Does a sum of classical squares stay positive?

(a) On the line, with [x, p] = i, let H be the Weyl-ordered operator with the symbol h = (2x² + p² − 1)² + (1/2)x². Prove or refute the claim H ≥ 0, and enclose E₀, the infimum of ⟨H⟩.
(b) As in (a), with h = (2x² + p² − 1)² + x².
(c) As in (a), with h = (2x² + p² − 1)² + 4x².

Bounds are rounded outwards (lower ones down, upper ones up). Gaps and percentages come from the rounded numbers as printed.

(a) Expanded, h = 4x⁴ + 4x²p² + p⁴ − 7x²/2 − 2p² + 1. Weyl ordering turns x²p² into px²p − 1/2. So H = p⁴ + 4px²p − 2p² + 4x⁴ − (7/2)x² − 1.

H is real, so take ψ real. Products are reduced by parts: ∫fψψ′ = −½∫f′ψ², ∫fψ′ψ″ = −½∫f′ψ′² and ∫fψψ″ = ∫(½f″ψ² − fψ′²).

The squares
  ‖ψ″ − 2x²ψ + (17/12)ψ‖² = ⟨p⁴ + 4px²p − (17/6)p² + 4x⁴ − (17/3)x² − 287/144⟩
  (5/6)‖ψ′ + (8/5)xψ‖² = ⟨(5/6)p² + (32/15)x² − 4/3⟩
  (1/30)‖xψ‖² = ⟨(1/30)x²⟩
add up to ⟨H − 335/144⟩, so E₀ ≥ 335/144 > 2.3263.

The state e^(−3x²/4) has ⟨p⁴⟩ = 27/16, ⟨px²p⟩ = 3/4, ⟨p²⟩ = 3/4, ⟨x⁴⟩ = 1/3 and ⟨x²⟩ = 1/3, so E₀ ≤ 27/16 + 3 − 3/2 + 4/3 − 7/6 − 1 = 113/48 < 2.3542.

So 2.3263 ≤ E₀ ≤ 2.3542, a gap of 1.2% of |E₀|. Numerically (uncertified) E₀ ≈ 2.34668. On the same scale the lower bound misses it by 0.87%, and the upper by 0.32%. The claim holds here. It can fail: the symbol x²p² gives px²p − 1/2, whose infimum is −1/4.

(b) Expanded, h = 4x⁴ + 4x²p² + p⁴ − 3x² − 2p² + 1. So H = p⁴ + 4px²p − 2p² + 4x⁴ − 3x² − 1.

The squares
  ‖ψ″ − 2x²ψ + (7/5)ψ‖² = ⟨p⁴ + 4px²p − (14/5)p² + 4x⁴ − (28/5)x² − 51/25⟩
  (4/5)‖ψ′ + (7/4)xψ‖² = ⟨(4/5)p² + (49/20)x² − 7/5⟩
  (3/20)‖xψ‖² = ⟨(3/20)x²⟩
add up to ⟨H − 61/25⟩, so E₀ ≥ 61/25 = 2.44.

The state e^(−3x²/4) has ⟨p⁴⟩ = 27/16, ⟨px²p⟩ = 3/4, ⟨p²⟩ = 3/4, ⟨x⁴⟩ = 1/3 and ⟨x²⟩ = 1/3, so E₀ ≤ 27/16 + 3 − 3/2 + 4/3 − 1 − 1 = 121/48 < 2.521.

So 2.440 ≤ E₀ ≤ 2.521, a gap of 3.2% of |E₀|. Numerically (uncertified) E₀ ≈ 2.5186. On the same scale the lower bound misses it by 3.1%, and the upper by 0.095%. The claim holds here.

(c) Expanded, h = 4x⁴ + 4x²p² + p⁴ − 2p² + 1. So H = p⁴ + 4px²p − 2p² + 4x⁴ − 1.

The squares
  ‖ψ″ − 2x²ψ + (19/12)ψ‖² = ⟨p⁴ + 4px²p − (19/6)p² + 4x⁴ − (19/3)x² − 215/144⟩
  (7/6)‖ψ′ + (16/7)xψ‖² = ⟨(7/6)p² + (128/21)x² − 8/3⟩
  (5/21)‖xψ‖² = ⟨(5/21)x²⟩
add up to ⟨H − 455/144⟩, so E₀ ≥ 455/144 > 3.159.

The state e^(−5x²/6) has ⟨p⁴⟩ = 25/12, ⟨px²p⟩ = 3/4, ⟨p²⟩ = 5/6 and ⟨x⁴⟩ = 27/100, so E₀ ≤ 25/12 + 3 − 5/3 + 27/25 − 1 = 1049/300 < 3.497.

So 3.159 ≤ E₀ ≤ 3.497, a gap of 9.7% of |E₀|. Numerically (uncertified) E₀ ≈ 3.4912. On the same scale the lower bound misses it by 9.5%, and the upper by 0.17%. The claim holds here.